Temple's bound for H₆⁵⁺ as a piece of the triangular lattice

Nuclei 1–6, each of charge 1, are fixed in the xy plane at (0,1), (1,0), (3,0), (4,1), (6,1) and (8,1), with x in units of 1.25 and y in units of 1.25√3. An electron in ℝ³, at distances r₁, …, r₆ from them, has H = −½Δ − 1/r₁ − … − 1/r₆ in atomic units. We enclose its ground energy E from a trial function's mean ⟨H⟩ and variance σ².

Bounds are rounded outwards (lower ones down, upper ones up), and gaps come from the printed numbers. Each basis's ⟨H⟩ and Eckart's numerator are rounded up, and ρ and Eckart's denominator down.

The point group is Cs, and no two sites are equivalent. The distances, which the sums use unrounded, are
site | to 1 | to 2 | to 3 | to 4 | to 5 | to 6 | others' charge/distance, summed | ⟨H⟩ in its 1s orbital
1 | 0 | 2.5 | 4.33 | 5 | 7.5 | 10 | 1.06 | −1.55
2 | 2.5 | 0 | 2.5 | 4.33 | 6.61 | 9.01 | 1.29 | −1.77
3 | 4.33 | 2.5 | 0 | 2.5 | 4.33 | 6.61 | 1.41 | −1.89
4 | 5 | 4.33 | 2.5 | 0 | 2.5 | 5 | 1.43 | −1.91
5 | 7.5 | 6.61 | 4.33 | 2.5 | 0 | 2.5 | 1.32 | −1.80
6 | 10 | 9.01 | 6.61 | 5 | 2.5 | 0 | 0.962 | −1.45

The ground state has no node, so the group leaves it unchanged, and all trial functions below are invariant too. If ρ is at most the next level of that symmetry, then ⟨(H−E)(H−ρ)⟩ ≥ 0, so E ≥ ⟨H⟩ − σ²/(ρ − ⟨H⟩) once ⟨H⟩ < ρ. Birman–Schwinger with N Sturmian shells on each of the 6 sites and a bounded tail certifies these floors under the first three such levels:
N | lowest | second | third | time
2 | −3.60 | −3.58 | −3.57 | 40 ms
4 | −2.33 | −2.26 | −2.18 | 60 ms
6 | −2.12 | −2.00 | −1.88 | 0.1 s
8 | −2.07 | −1.92 | −1.79 | 0.5 s
10 | −2.053 | −1.895 | −1.748 | 2.2 s
So take ρ = −1.9.

As a first trial function u, add up
e^(−0.8r₁²);
4e^(−0.8r₂²);
e^(−0.1r₃²) + 9e^(−0.8r₃²);
2e^(−0.1r₄²) + 10e^(−0.8r₄²);
4e^(−0.8r₅²);
e^(−0.8r₆²).
With T = −½Δ and V = T − H, normalized u has ⟨T⟩ = 0.4594, ⟨V⟩ = 2.4270, ‖Tu‖² = 0.728, 2⟨Tu,Vu⟩ = 3.172 and ⟨V²⟩ = 6.756. So ⟨H⟩ is in [−1.9677, −1.9676] and σ² = ‖Hu‖² − ⟨H⟩² ≈ 0.728 − 3.172 + 6.756 − 3.871, from unrounded integrals, is at most 0.441, which gives E ≥ −1.9677 − 0.441/0.0676 ≥ −8.50.

Now give each site Gaussians with exponents 0.02×2.5ʲ, j = 0–31 for s, 1–10 for p, 1–6 for d and 2–4 for f, and keep their combinations of that symmetry; the interval integrals take 16 s. Temple uses the Ritz vector, and Lehmann's bound is Temple's maximized over the basis, which grows in j or in angular momentum, whichever gives the smaller σ². The split is the percentage of σ² within 0.12 of a site, from 0.12 to 1.2, and beyond 1.2 (uncertified).
basis | size | ⟨H⟩ | σ² ≤ | split | Temple | Lehmann | its gap/(−E)
s, j≤3 | 24 | −1.962 | 0.336 | 34/53/13 | −7.39 | −7.17 | 255%
s, j≤6 | 42 | −2.023 | 0.246 | 78/17/5 | −4.03 | −3.79 | 87%
s, j≤10 | 66 | −2.025 | 0.0666 | 68/15/17 | −2.56 | −2.53 | 25%
s, j≤15 | 96 | −2.025 | 0.0257 | 19/37/44 | −2.24 | −2.22 | 9.6%
sp, j≤15 | 216 | −2.0408 | 0.00706 | 67/16/17 | −2.091 | −2.088 | 2.3%
sp, j≤20 | 246 | −2.0408 | 0.00284 | 18/39/43 | −2.061 | −2.059 | 0.89%
spd, j≤20 | 354 | −2.04155 | 0.000657 | 73/14/13 | −2.0462 | −2.0459 | 0.21%
spd, j≤25 | 384 | −2.04155 | 0.000245 | 28/37/35 | −2.0433 | −2.0430 | 0.071%
spdf, j≤25 | 456 | −2.041580 | 8.28×10⁻⁵ | 65/18/17 | −2.04217 | −2.04208 | 0.024%
spdf, j≤31 | 492 | −2.041580 | 3.77×10⁻⁵ | 23/40/37 | −2.04185 | −2.04176 | 0.0088%
In the last row Temple's bound is 3.77×10⁻⁵/0.142 ≈ 0.00027 under ⟨H⟩, and beats the Sturmian floor −2.053.

Raising the top exponent from 4.9 to 191 divides σ² by 3.7 and lifts Temple's bound by 1.5, while the unrounded ⟨H⟩ moves by 0.002. A missing cusp costs variance in proportion to (charge × ψ)² at the site. The best ψ has |ψ| = 0.047 at {1}, |ψ| = 0.17 at {2}, |ψ| = 0.38 at {3}, |ψ| = 0.39 at {4}, |ψ| = 0.16 at {5} and |ψ| = 0.021 at {6}, which, counting every site, predicts shares of 1%, 8%, 41%, 43%, 7% and <1%; within 0.12 of the sites, the row s, j≤6 has <1%, 8%, 39%, 44%, 9% and <1%.

Leaving out some of the 492 functions moves the two unrounded bounds as follows:
left out | ⟨H⟩ rises by | Lehmann falls by
j>10 | 8.7×10⁻⁶ | 0.29
exponents up to 0.05 | 2.4×10⁻⁷ | 5.4×10⁻⁶
p | 0.00081 | 0.022
d | 0.00037 | 0.0091
f | 2.4×10⁻⁵ | 0.00084
those on {1} | 0.00037 | 0.0022
those on {2} | 0.0042 | 0.0074
those on {3} | 0.022 | 0.095
those on {4} | 0.022 | 0.078
those on {5} | 0.0037 | 0.0064
those on {6} | 7.1×10⁻⁵ | 0.00082

The second level's floor from N = 4, −2.26, is under E itself and can't serve as ρ. With ρ = −2 from N = 6, Temple's last gap would be 0.00091 in place of 0.00027. Lehmann's method with two levels under ρ = −1.75 gives E ≥ −2.04167. Its floor for the second level of this symmetry, with the second Ritz value, puts that level in [−1.87654, −1.87636], which is [0.16504, 0.16531] above E. By Eckart's inequality, at most (⟨H⟩ − E)/(ρ − E) ≤ 9.0×10⁻⁵/0.141 ≤ 0.00064 of the last Ritz vector's squared norm lies outside the true state. Altogether −2.04167 ≤ E ≤ −2.04158.